Boundary terms in a cluster bound for the Hubbard model on the honeycomb lattice at n = 1

Spin-½ electrons move on an infinite two-dimensional lattice with sites A and B in each cell. Each cell's bonds, with the far end's cell offset in brackets, are A–B, B–A(1,0), B–A(0,1). Each site has three bonds.

  H = −Σ_bonds t T_ij + Σ_sites (U/2) q_i²,

with T_ij = Σ_σ (c†_iσ c_jσ + h.c.) and q_i = n_i − 1. Here t = 1 and U = 4. There is n = 1 electron per site, and e is the ground-state energy per site.

Take the cluster A01 B01 A02 B10 A11 B11, with sites numbered 1 to 6 in that order. Sites are named by position, so B10 is site B of cell (1,0). Which equalities between the means of equivalent operators raise its lower bound on e most, once the weights of H's own terms are optimized?

Bounds are rounded outwards (lower ones down, upper ones up). Gaps and percentages come from the printed numbers.

Averaging a ground state over the lattice's symmetries keeps its energy and gives equivalent terms equal means. All sites are equivalent. So if a cluster operator h has the same total coefficient, for each type of term, as one cell of H, then 2e = ⟨h⟩, which is at least the lowest level λ of h over all sectors of particle number and Sᶻ. Particle–hole symmetry makes a chemical potential unnecessary. A cluster's means refer to the lowest state of h, or to a mixture if there are several. The cluster has the bonds 12 23 25 45 56. Equal weights give
  h = −0.6(T_12 + T_23 + T_25 + T_45 + T_56) + (2/3)(q_1² + q_2² + q_3² + q_4² + q_5² + q_6²),
and e ≥ −1.1480. The largest sector has 400 states. Some of the means that should agree are (uncertified)
  q_1² 0.193, q_2² 0.350;
  T_12 1.191, T_25 0.701.
The optimized weights round to
  h = −1.96(T_12 + T_23 + T_45 + T_56)/4 − 1.04 T_25 + 0.23(q_1² + q_3² + q_4² + q_6²)/4 + 3.77(q_2² + q_5²)/2.
With 0, 1, 2, … electrons the lowest levels are about 4.00, 0.92, −1.15, −1.52, −1.86, −1.891, −1.923, −1.891, −1.86, −1.52, −1.15, 0.92, 4.00. The proved minimum gives e ≥ −1.9234/2 = −0.9617.

Upper bounds come from trial states. Uncorrelated sites, filled at random so as to minimize just the on-site terms, have energy 0. A Hartree–Fock state (local spins up to 0.34, hardly any net spin) gives e ≤ −0.6738. Separate strips holding 11/12 of the bonds, in matrix-product states of bond dimension 120, give e ≤ −0.6890. A gap is the distance from a lower bound to −0.6890, relative to the energy 0.6890 gained over the uncorrelated sites.

If operators F and G are equivalent in the lattice, a multiple of F − G may be added to h, and the best one forces ⟨F⟩ = ⟨G⟩. Below, operators are averaged over the permutations generated by (4 6), (1 3) and (1 4)(2 5)(3 6). We write S_i for the spin at i, P_ij = c†_i↑ c†_i↓ c_j↓ c_j↑ + h.c., X_ij = Σ_σ (c†_iσ c_jσ + h.c.)(n_i,−σ − ½), S_ij = ½ c†_i σ c_j + h.c. (σ being the Pauli matrices) and R_kij = c†_k↑ c†_k↓ (c_i↓ c_j↑ + c_j↓ c_i↑) + h.c. For the five types of operator whose means disagree most, among simple ones on up to three orbitals, imposing just the most violated relation gives
  X_13 − X_15, with mean 0.184: e ≥ −0.9480;
  q_1 q_5 − q_1 q_3, with mean 0.098: e ≥ −0.9496;
  P_15 − P_13, with mean 0.098: e ≥ −0.9477;
  q_1² T_25 − q_1² T_23, with mean 0.089: e ≥ −0.9530;
  S_1·S_3 − S_1·S_5, with mean 0.088: e ≥ −0.9472.
Each step below makes such trials and keeps the best, reoptimizing all coefficients. An arrow is a translation, and ~ another symmetry.
step | F | G | their sites | ⟨F⟩, ⟨G⟩ before | both after | lower bound | its rise as a share of the starting gap
1 | S_1·S_3 | S_1·S_5 | A01 A02 ~ A01 A11 | 0.135, 0.047 | 0.054 | −0.9472 | 5.3%
2 | P_15 | P_13 | A01 A11 ~ A01 A02 | −0.011, −0.050 | −0.013 | −0.9437 | 1.3%
3 | R_246 | R_135 | B01 B10 B11 ~ A01 A02 A11 | −0.011, −0.047 | −0.028 | −0.9399 | 1.4%
4 | R_215 | R_213 | B01 A01 A11 ~ B01 A01 A02 | 0.205, 0.179 | 0.199 | −0.9344 | 2.0%
5 | S_1·S_2 | S_2·S_5 | A01 B01 ~ B01 A11 | −0.209, −0.241 | −0.219 | −0.9319 | 0.9%
6 | S_1·S_35 | S_2·S_46 | A01 A02 A11 ~ B01 B10 B11 | 0.033, 0.012 | 0.030 | −0.9310 | 0.3%
7 | q_1 q_3 | q_1 q_5 | A01 A02 ~ A01 A11 | −0.003, −0.017 | −0.016 | −0.9305 | 0.2%
8 | q_2² S_1·S_3 | q_2² S_1·S_5 | B01 A01 A02 ~ B01 A01 A11 | −0.011, −0.015 | −0.014 | −0.9299 | 0.2%
9 | X_15 | X_24 | A01 A11 ~ B01 B10 | 0.004, 0.001 | 0.002 | −0.9297 | 0.1%

At step 4 the largest mismatch, 0.031 between S_1·S_35 and S_2·S_46, would have gained 0.0021, against 0.0055 for the one kept.

Optimizing the weights of H's terms imposes 2 relations and gives −0.9617. Whole families, with Y_ij = Σ_σ (c†_iσ c_jσ + h.c.)(n_i,−σ − n_j,−σ)², add to that:
family | more relations | lower bound | share of that gap closed
+ q_k² S_i·S_j | 4 | −0.9414 | 7.4%
+ X_ij | 2 | −0.9454 | 6.0%
+ S_i·S_j | 2 | −0.9464 | 5.6%
+ P_ij | 2 | −0.9474 | 5.2%
+ q_i q_j | 2 | −0.9492 | 4.6%
+ q_k² T_ij | 2 | −0.9495 | 4.5%
+ R_kij | 2 | −0.9543 | 2.7%
+ q_k T_ij | 2 | −0.9558 | 2.2%
+ q_i² q_j² | 2 | −0.9573 | 1.6%
+ S_k·S_ij | 2 | −0.9581 | 1.3%
+ Y_ij | 1 | −0.9595 | 0.8%
+ the families on up to two orbitals together | 11 | −0.9317 | 11%
+ the families on up to three orbitals together | 23 | −0.9284 | 12%
The first eight families' largest mismatches at the optimized weights are q_1² S_2·S_3 0.003 against q_1² S_2·S_5 −0.058; X_13 0.175 against X_15 −0.009; S_1·S_3 0.135 against S_1·S_5 0.047; P_15 −0.009 against P_13 −0.107; q_1 q_5 −0.009 against q_1 q_3 −0.107; q_1² T_25 0.296 against q_1² T_23 0.207; R_246 −0.018 against R_135 −0.050; q_2 T_46 −0.018 against q_1 T_35 −0.050.
The last row took 1 s from a warm start, and the nine chosen relations reach 96% of its gain over their starting point.

The gap 0.2394 of the best bound splits among the terms of H by the difference of their uncertified means:
term | coefficient per site | mean in the bound | in the best trial state | part of the gap
q_i² | 2 | 0.3006 | 0.2368 | −0.128
T_ij | −1.5 | 1.0197 | 0.7752 | 0.367

Result: −0.9284 ≤ e ≤ −0.6890, a gap of 35%. The lower bound comes from adding the families on up to three orbitals together, by a separate certificate that is not shown. The best mean-field energy found, −0.6738, is too high by 0.0152 to 0.2546.